Laser alignment of cyclopent-4-ene-1,3-dione at 3 GW/cm²

Treat cyclopent-4-ene-1,3-dione (SMILES O=C1C=CC(=O)C1) as a rigid rotor with polarizabilities 12.97, 9.41 and 5.93 Å³ along its principal axes of inertia a, b and c (B3LYP/def2-SVPD), in a linearly polarized, nonresonant laser. With no angular momentum about the polarization, a state is a function of the polarization's direction n = (x, y, z) in that frame. In GHz, with L = −i n×∇ on the unit sphere, rounded rotational constants, a coupling of 0.3163 per Å³·GW/cm² and an isotropic shift dropped,

H = 6.67 L_x² + 2.19 L_y² + 1.66 L_z² − 6.68x² − 3.3y².

Ignoring nuclear spin, bound the ground level E, the distance δ to the lowest level that is odd under n → −n, and the alignment ⟨x²⟩. All claims are about this model, not about experiment.

Bounds, including derived ones, are rounded outwards (lower ones down, upper ones up). Percentages come from the printed numbers.

Write X = x², Y = y² and Z = z², so that X + Y + Z = 1. Since ‖(iL_x − w·yz)ψ‖² ≥ 0, L_x² ≥ w(Z − Y) − w²YZ for any real w, and cyclically for the other axes. The choices w = (−0.157, 0.943, −0.785) give

6.67 L_x² ≥ −1.04719(Z − Y) − 0.16440883YZ,
2.19 L_y² ≥ 2.06517(X − Z) − 1.94745531ZX,
1.66 L_z² ≥ −1.3031(Y − X) − 1.0229335XY,

so H ≥ U ≈ −3.3117X − 3.5559Y − 3.1124Z − 0.1644YZ − 1.9475ZX − 1.0229XY. A quadratic on a triangle is lowest at a corner, or at a stationary point of an edge or of the inside. The corners give −3.3117, −3.5559 and −3.1124, and the stationary points −3.7040 at (0.551, 0, 0.449), −3.7041 at (0.381, 0.619, 0) and −3.7052 at (0.462, 0.318, 0.22). Hence E ≥ −3.706, where the potential alone gives −6.68.

The table shows what each square is worth, with the other w's optimized again. If the w's add to zero, U is the local energy of the exponential of a quadratic form, as in Barta's method. Slack is the distance to the best upper bound below, −3.54891093, relative to the zero-point energy 3.13.

choice | bound | slack
all three free | −3.706 | 5.0%
sum zero: (−0.157, 0.94, −0.783) | −3.706 | 5.0%
without 6.67 L_x² | −3.874 | 10%
without 2.19 L_y² | −4.246 | 22%
without 1.66 L_z² | −4.086 | 17%

Here the third free parameter gains almost nothing over Barta's form.

From above, a constant has energy −9.98/3, so E ≤ −3.326, too high by 7.1% of the zero-point energy. To converge, keep the spherical harmonics of one parity up to degree J (Ritz's upper bound), and among the rest replace the potential by −6.68. That lowers H and leaves only degree J + 2 coupled, while higher degrees lie above 1.66(J + 4)(J + 5) − 6.68.

J (even, odd) | E | odd level | δ | time
0, 1 | [−3.61, −3.32] | [−0.93, −0.81] | [2.39, 2.80] | 10 ms
2, 3 | [−3.54898, −3.54802] | [−0.90957, −0.90941] | [2.6384, 2.6396] | 10 ms
4, 5 | [−3.54891146, −3.54891093] | [−0.909553730, −0.909553685] | [2.63935, 2.63936] | 20 ms

This passes the three squares at J = 0. Without the laser δ would be 3.85, so it is now 0.69 of that. E is concave in the coefficient 6.68 of −x², with slope −⟨x²⟩. It is at least −3.519773 at 6.61 and −3.578141 at 6.75, and at most −3.54891 midway. So (−3.519773 + 3.54891)/0.07 ≤ ⟨x²⟩ ≤ (−3.54891 + 3.578141)/0.07, and the a axis of cyclopent-4-ene-1,3-dione has 0.4162 ≤ ⟨x²⟩ ≤ 0.4176. The last Ritz state has means (0.417, 0.301, 0.282) for (X, Y, Z), uncertified.

Gaps and ratios use the printed bounds unless stated. Intermediate decimals and uncertified values are each rounded from full precision.